LiH³⁺ at a bond length of 0.5 in a trap: a lower bound from the local energy, built term by term

An electron moves around two fixed nuclei on the z axis: A, of charge 3, at z = −0.25, and B, of charge 1, at z = 0.25. Its distances are a from A, b from B and r from the origin. A harmonic trap of frequency 2.5 is centred on the origin. E is the ground-state energy. In atomic units, without the constant Coulomb energy between A and B,
  H = −∇²/2 + V, with V = −3/a − 1/b + 25r²/8.
A large variational calculation gives E ≈ −5.53749 (computed). The task is to prove a lower bound without a basis set.

Use the prolate spheroidal coordinates λ = 2(a + b) and μ = 2(a − b), and let p = λ² − μ², so that λ ≥ 1, −1 ≤ μ ≤ 1 and V = 25(−1 + λ² + μ²)/128 − 16λ/p + 8μ/p. The lowest state is unique and has no nodes, so it is a function of λ and μ. With Δ = ∇²,
  |∇λ|² = 16(λ² − 1)/p, |∇μ|² = 16(1 − μ²)/p, ∇λ·∇μ = 0, Δλ = 32λ/p, Δμ = −32μ/p.

The local energy of φ = exp(−S) is
  W = Hφ/φ = V + ΔS/2 − |∇S|²/2.
For any state ψ of this form, integration by parts gives ⟨ψ|H − W|ψ⟩ = ∫|∇ψ − ψ∇φ/φ|²/2 ≥ 0, so E ≥ inf W (Barta's inequality). Here S must be finite inside the region. It may have cusps, but no kink across a surface, which would add a delta function to W. W is concave in the coefficients of S, so optimizing them is a convex problem with one constraint for each configuration, and only a few constraints are active. Adding a multiple of f to S changes W at the rate Δf/2 − ∇S·∇f. It can raise the best bound by at most its coefficient times the sum of these rates, weighted by the active constraints' Lagrange multipliers. Limits are for ε → 0⁺. Where W diverges, the constraint is that its leading coefficient is not negative, and the rates are those of that coefficient. The rates use the printed coefficients. Multipliers and optimized values are only computed. The multipliers add up to 1, apart from those where W diverges, and negligible ones are left out. “Proved” means that W ≥ the bound, with its denominators cleared, was verified rigorously for all configurations by Bernstein subdivision. Proved bounds are rounded down, and the gaps and their percentages come from the bounds and E as printed.

Start with S = αλ + βμ, for which
  W = −8α²(λ² − 1)/p − 8β²(1 − μ²)/p + 25(−1 + λ² + μ²)/128 + 16(α − 1)λ/p + 8(1 − 2β)μ/p.
With β = 0.5 and α = 1.03, E ≥ −7.5 is proved, which leaves a gap of 2.0 to the computed E.
At the optimum, the active constraints are:
  (1) λ = 1.6, μ = 1 (on the axis, 0.15 from B): W = −8α² + 640α/39 − 400β/39 − 841/78, multiplier 0.5
  (2) λ = 1.6, μ = −1 (on the axis, 0.15 from A): W = −8α² + 640α/39 + 400β/39 − 547/26, multiplier 0.5
Constraint (1) lies on μ = 1, where
  W = −8α² + 25λ²/128 + 8(1 − 2β)/(λ² − 1) + 16(α − 1)λ/(λ² − 1).

Each new term comes from a scan of simple ones, with constants sized from the variational wave function. Every candidate in turn is added, with all the coefficients roughly optimized, and one is picked by how much of the gap it closes, with a penalty for a long Δf. The other candidates shown are sampled afterwards, favouring those that gain, but leaving out any that beat it or nearly tie. Pairs of the candidates shown are tried too, though some may be skipped. A pair is kept only if it looks clearly better than those tried that include the term picked and have no tiny coefficient. The search also tries dropping a term that it added earlier, or changing any constant in it. These tries are reported only when they are adopted.

Round 1. About 55 candidates are tried for a term γf, including these:
  f = μ³/λ, Δf = 32(3μ/λ − μ³/λ³ − 6μ³/λ)/p.
  f = 1/(6 − μ), Δf = (32(1 − μ²)/(6 − μ)³ − 32μ/(6 − μ)²)/p.
  f = μ/(2 + λ), Δf = (−32μ/(2 + λ) − 32λμ/(2 + λ)² + 32μ(λ² − 1)/(2 + λ)³)/p.
  f = ln(λ), Δf = 16(1/λ² + 1)/p.
  f = μ², Δf = 32(1 − 3μ²)/p.
  f = 1/(0.5 + λ + μ), Δf = −128/((1 + 2λ + 2μ)³(λ + μ)).
With all the coefficients optimized again:
  f | rates at (1), (2) | weighted sum | best γ | bound
  μ³/λ | −15, 15 | 0 | no gain (meaning under about 1% of what is left to gain)
  1/(6 − μ) | −0.41, 0.21 | −0.1 | −16 | −6.03
  μ/(2 + λ) | −2.5, 2.5 | 0 | no gain
  ln(λ) | −3.2, −3.2 | −3.2 | −0.082 | −7.29
  μ² | −21, −21 | −21 | −0.079 | −6.13
  1/(0.5 + λ + μ) | 1.6, 3.6 | 2.6 | no gain
Keep 1/(6 − μ), so that S = αλ + βμ + γ/(6 − μ).
With γ = −16, β = 0.983 and α = 0.9, E ≥ −6.04 is proved, which leaves a gap of 0.50.
At the optimum, the active constraints are:
  (1) λ = 1.7, μ = −0.5 (0.30 from A): multiplier 0.82
  (2) λ = 1.7, μ = 0.9 (0.20 from B): multiplier 0.11
  (3) λ = 1.7, μ = −1 (on the axis, 0.18 from A): multiplier 0.07
Constraint (3) lies on μ = −1, where
  W = −8α² + 25λ²/128 + 8(98β + 2γ − 49)/(49(λ² − 1)) + 16(α − 1)λ/(λ² − 1).

Round 2. About 55 candidates are tried for a term δf, including these:
  f = ln(5 + λ), Δf = (32λ/(5 + λ) − 16(λ² − 1)/(5 + λ)²)/p.
  f = ln(5 + λ − μ), Δf = (32(λ + μ)/(5 + λ − μ) + 16(μ² − λ²)/(5 + λ − μ)²)/p.
  f = ln(5 + λ²μ²), Δf = −32(λ²μ² − 5)/(5 + λ²μ²)².
  f = 1/(5 + λ + μ), Δf = −160/((5 + λ + μ)³(λ + μ)).
With all the coefficients optimized again:
  f | rates at (1), (2), (3) | weighted sum | best δ | bound
  ln(5 + λ) | −0.13, −0.16, −0.18 | −0.14 | −3.2 | −5.63
  ln(5 + λ − μ) | −0.19, 1.0, −1.2 | −0.13 | −1.4 | −5.92
  ln(5 + λ²μ²) | 1.9, −4.5, −5.7 | 0.66 | no gain
  1/(5 + λ + μ) | 0.060, 0.17, −0.17 | 0.056 | 2.2 | −5.96
Keep ln(5 + λ), so that S = αλ + βμ + γ/(6 − μ) + δ ln(5 + λ).
With δ = −3.2, γ = −14.5, β = 0.938 and α = 1.392, E ≥ −5.636 is proved, which leaves a gap of 0.099.
At the optimum, the active constraints are:
  (1) λ = 2.18, μ = −1 (on the axis, 0.30 from A): multiplier 0.36
  (2) λ = 2.16, μ = −0.34 (0.46 from A): multiplier 0.23
  (3) λ = 1, μ = −0.33 (between A and B, 0.17 from A): multiplier 0.23
  (4) λ = 2.16, μ = 0.94 (0.31 from B): multiplier 0.18
  (5) λ = 1, μ = ε − 1 (at A): εW → 8α + 8β + 8γ/49 + 4δ/3 − 12, multiplier 0.0078
Constraint (3) lies on λ = 1, where
  W = 25μ²/128 + 8(6α + δ − 6)/(3(1 − μ²)) + 8(1 − 2β)μ/(1 − μ²) − 16γμ/((1 − μ²)(6 − μ)²) + 16γ/(6 − μ)³ − 8(β + γ/(6 − μ)²)².

Round 3. About 50 candidates are tried for a term ηf, including these:
  f = ln(0.5 + λ), Δf = (32λ/(0.5 + λ) − 16(λ² − 1)/(0.5 + λ)²)/p.
  f = μ²/(5 + λ), Δf = (32(1 − 3μ²)/(5 + λ) − 32λμ²/(5 + λ)² + 32μ²(λ² − 1)/(5 + λ)³)/p.
  f = λμ², Δf = 32(λ − 2λμ²)/p.
  f = 1/λ², Δf = 32(1/λ² − 3/λ⁴)/p.
  f = μ²/λ, Δf = 32(1/λ − μ²/λ³ − 3μ²/λ)/p.
  f = ln(λ).
  f = μ⁶, Δf = 96(5μ⁴ − 7μ⁶)/p.
With all the coefficients optimized again:
  f | rates at (1), (2), (3), (4), (5) | weighted sum | best η | bound
  ln(0.5 + λ) | −3.3, −2.6, 12, −3.2, 5.3 | 0.44 | 0.23 | −5.580
  μ²/(5 + λ) | −1.0, 0.51, 3.0, −0.89, −2.9 | 0.26 | no gain
  λμ² | −24, 7.1, 20, −21, −8 | −6.2 | no gain
  1/λ² | 3.3, 2.7, −36, 3.2, −16 | −6.0 | −0.013 | −5.599
  μ²/λ | −1.1, 1.9, 16, −0.99, −24 | 3.4 | no gain
  ln(λ) | −4.4, −3.5, 18, −4.2, 8 | 1.1 | 0.087 | −5.586
  μ⁶ | −26, 0.64, 2.9, −13, −48 | −11 | −0.00013 | −5.633
Keep ln(0.5 + λ), so that S = αλ + βμ + γ/(6 − μ) + δ ln(5 + λ) + η ln(0.5 + λ).
With η = 0.23, δ = −5.7, γ = −14.24, β = 0.93 and α = 1.6627, E ≥ −5.582 is proved, which leaves a gap of 0.045.
At the optimum, the active constraints are:
  (1) λ = 2.6, μ = −0.3 (0.58 from A): multiplier 0.57
  (2) λ = 1.28, μ = −0.32 (0.24 from A): multiplier 0.33
  (3) λ = 1.28, μ = −1 (on the axis, 0.070 from A): multiplier 0.07
  (4) λ = 1.28, μ = 0.95 (0.083 from B): multiplier 0.03

Round 4. About 50 candidates are tried for a term ζf, including these:
  f = μ³, Δf = 96(μ − 2μ³)/p.
  f = ln(1.5 − μ²), Δf = (32(3μ² − 1)/(1.5 − μ²) + 64(μ⁴ − μ²)/(1.5 − μ²)²)/p.
  f = 1/(2 − μ), Δf = (32(1 − μ²)/(2 − μ)³ − 32μ/(2 − μ)²)/p.
  f = 1/λ, Δf = −32/(λ³p).
  f = μ².
With all the coefficients optimized again:
  f | rates at (1), (2), (3), (4) | weighted sum | best ζ | bound
  μ³ | −2.1, −9.6, 75, −52 | −0.68 | no gain
  ln(1.5 − μ²) | −2.0, −8.6, 100, 54 | 4.6 | 0.00029 | −5.579
  1/(2 − μ) | 0.080, 0.37, 2.8, −18 | −0.18 | −0.0062 | −5.579
  1/λ | 1.9, −1.4, −3.3, −2.9 | 0.30 | 0.081 | −5.562
  μ² | 2.50, 10.6, −50.1, −38.6 | 0.26 | no gain
Keep 1/λ, so that S = αλ + βμ + γ/(6 − μ) + δ ln(5 + λ) + η ln(0.5 + λ) + ζ/λ.
With ζ = 0.08, η = 0.64, δ = −8, γ = −14.17, β = 0.928 and α = 1.848, E ≥ −5.563 is proved, which leaves a gap of 0.026.
The search went further, but those steps are left out, as each gained little or was not proved.

In all, S = 1.848λ + 0.928μ − 14.17/(6 − μ) − 8 ln(5 + λ) + 0.64 ln(0.5 + λ) + 0.08/λ
gives E ≥ −5.563. The gap is 1.3% of the first one. Optimized, all the terms give −5.562, and leaving out one that was added earlier would give:
  without 1/(6 − μ): −7.05
  without ln(5 + λ): −5.639
  without ln(0.5 + λ): −5.593